Is there a complete gap above band 1 of an oblique lattice with plane group p1?

An atom in the infinite continuum has H = −∇² + V with

V = 0.5 sin x − 0.5 sin y − 0.6 sin(x − y).

The coordinates are the phases bᵢ·r of the cell's reciprocal basis, so ∇² = ∂x² + 0.5∂x∂y + 2∂y², with energies in units of ħ²b₁²/2m. Reciprocal vectors G = (h, j) have integer entries, and |G|² = h² + 0.5hj + 2j². Bound Δ = min E₂(k) − max E₁(k), over the whole Brillouin zone of the primitive cell. Γ is the point k = 0.

Bounds are rounded outwards (lower ones down, upper ones up), and squared distances are rounded up. Percentages and bounds on Δ come from the printed numbers, unless marked “before rounding” or “by slope”.

Term by term V ≥ −(0.5×1 + 0.5×1 + 0.6×1) = −1.6, and subdividing the cell proves V ≥ v = −1.39. Treated as separate oscillators (uncertified), the wells give Δ ≈ 1.1.

well at (in units of π) | per primitive cell | V | curvatures κ | quanta √(2κ) | lowest level
(1.32, 0.68) | 1 | −1.39 | 0.616, 2.00 | 1.11, 2.00 | 0.17

Symmetry and time reversal leave 1/2 of the zone, a polygon with corners (4/31, −16/31), (−4/31, 16/31), (19/31, −14/31), (12/31, 14/31) and (12/31, −17/31), where |k|² ≤ 20/31. Plane waves up to a cutoff give upper bounds. On the rest H(k) ≥ d(G) = (|G| − |k|max)² − 1.39. If every d exceeds 0.9, subtracting Σ V|G⟩⟨G|V/(d − 0.9) over them (Schur) gives a lower matrix, whose levels below 0.9 are lower bounds at every k. Where a coarse search puts the edges, the two matrices give:

G² up to | waves | least d | E₁ at (1/2, −1/2) | E₂ at (1/2, 0)
5 | 13 | (√7 − 0.803)² − 1.39 ≈ 2.0 | [−0.002, 0.044] | [0.3343, 0.3426]
10 | 27 | (√12.5 − 0.803)² − 1.39 ≈ 6.1 | [0.02299, 0.02334] | [0.340336, 0.340397]
20.5 | 51 | (√22.5 − 0.803)² − 1.39 ≈ 14.1 | [0.023079, 0.023090] | [0.340362, 0.340364]

With 51 waves, the symmetry points and corners show that Δ ≤ 0.341 − 0.023 = 0.318:

k | levels for V = 0 | E₁ | E₂
Γ | 0, 1 (×2) | [−0.251, −0.250] | [0.824, 0.825]
(1/2, 0) | 1/4 (×2) | [−0.173, −0.172] | [0.340, 0.341]
(0, 1/2) | 1/2 (×2) | [−0.009, −0.008] | [0.542, 0.543]
(1/2, −1/2) | 5/8 (×2) | [0.023, 0.024] | [0.656, 0.657]
(4/31, −16/31) | 16/31 (×2) | [−0.003, −0.002] | [0.549, 0.550]
(19/31, −14/31) | 20/31 (×3) | [0.017, 0.018] | [0.591, 0.592]

In between, use that H(k) − |k|² is affine in k. Cut the domain into six cells and freeze the lowest state of each centre. Its energy is at least E₁ and convex in k, so the corners prove E₁ ≤ 0.252:

corners | top Ritz value there
(0, 0), (−4/31, 16/31), (12/31, 14/31) | −0.125, 0.124, 0.199
(4/31, −16/31), (0, 0), (8/31, −1/31) | 0.194, −0.229, −0.189
(4/31, −16/31), (19/31, −14/31), (8/31, −1/31) | 0.142, 0.152, −0.114
(4/31, −16/31), (19/31, −14/31), (12/31, −17/31) | 0.066, 0.099, 0.028
(8/31, −1/31), (0, 0), (12/31, 14/31) | −0.200, −0.202, 0.252
(8/31, −1/31), (19/31, −14/31), (12/31, 14/31) | −0.175, 0.230, 0.243

For E₂, cut the domain afresh, and in each cell add to the lower matrix a large multiple of the projector on the centre's lowest state. That has rank one, so the least eigenvalue μ is still at most E₂. For any point c, μ − |k − c|² is concave in k, so its least value at the corners bounds the whole cell. With rounded entries this gives E₂ ≥ 0.073:

corners | μ there | c | squared distance to c | least difference
(0, 0), (−4/31, 16/31), (12/31, 14/31) | 0.797, 0.481, 0.450 | (0.16, 0.42) | 0.412, 0.089, 0.058 | 0.385
(4/31, −16/31), (0, 0), (8/31, −1/31) | 0.401, 0.822, 0.491 | (0.18, −0.32) | 0.085, 0.209, 0.183 | 0.308
(4/31, −16/31), (19/31, −14/31), (8/31, −1/31) | 0.442, 0.522, 0.502 | (0.2, −0.31) | 0.098, 0.182, 0.166 | 0.336
(4/31, −16/31), (19/31, −14/31), (12/31, −17/31) | 0.527, 0.558, 0.587 | (0.34, −0.49) | 0.049, 0.083, 0.008 | 0.475
(8/31, −1/31), (0, 0), (12/31, 14/31) | 0.503, 0.787, 0.412 | (0.33, 0.25) | 0.175, 0.276, 0.091 | 0.321
(8/31, −1/31), (19/31, −14/31), (12/31, 14/31) | 0.464, 0.487, 0.451 | (0.5, 0.01) | 0.068, 0.413, 0.378 | 0.073

Conversely, E₁ ≥ 0.023079 at (1/2, −1/2) and E₂ ≤ 0.340364 at (1/2, 0), so Δ ≤ 0.317285. The slack is the distance to that, as a share of its size. Now bisect the worst cell repeatedly, each half keeping its parent's bound if that is better. Here the corner values and distances aren't rounded. For comparison, the last column uses only that √(E + 1.39) has slope at most 1 in k, with at least as many cells.

cells | max E₁ ≤ | min E₂ ≥ | Δ ≥ | slack | time | Δ ≥, by slope
3 + 3 | 0.369 | −0.161 | −0.530 | 267% | 13 ms | −3.912
6 + 6 | 0.252 | 0.073 | −0.179 | 156% | 38 ms | −2.604
24 + 24 | 0.099 | 0.334 | 0.235 | 26% | 0.2 s | −0.715
100 + 100 | 0.02408 | 0.34036 | 0.31628 | 0.32% | 0.7 s | −0.030
400 + 100 | 0.023090 | 0.340362 | 0.317272 | 0.0041% | 1.5 s | 0.215

So 0.317272 ≤ Δ ≤ 0.317285, and the gap is complete. Before rounding, the cutoff's uncertainty in the two levels behind the upper bound makes up nearly all of this interval. Discarding the cells whose bounds rule them out puts the maximum within 0.13 of (1/2, −1/2) and the minimum within 0.0025 of (1/2, 0), up to symmetry, so the gap is indirect. The oscillator estimate is about 3.5 times the gap.

The same proof at other depths gives:

V scaled by | max E₁ | min E₂ | Δ
0.25 | [0.520, 0.521] | [0.301, 0.302] | [−0.220, −0.218]
0.5 | [0.372, 0.373] | [0.333, 0.334] | [−0.040, −0.038]
0.75 | [0.204, 0.205] | [0.345, 0.346] | [0.140, 0.142]
1 | [0.023079, 0.023090] | [0.340362, 0.340364] | [0.317272, 0.317285]

The gap opens between 0.5 and 0.75 times this depth.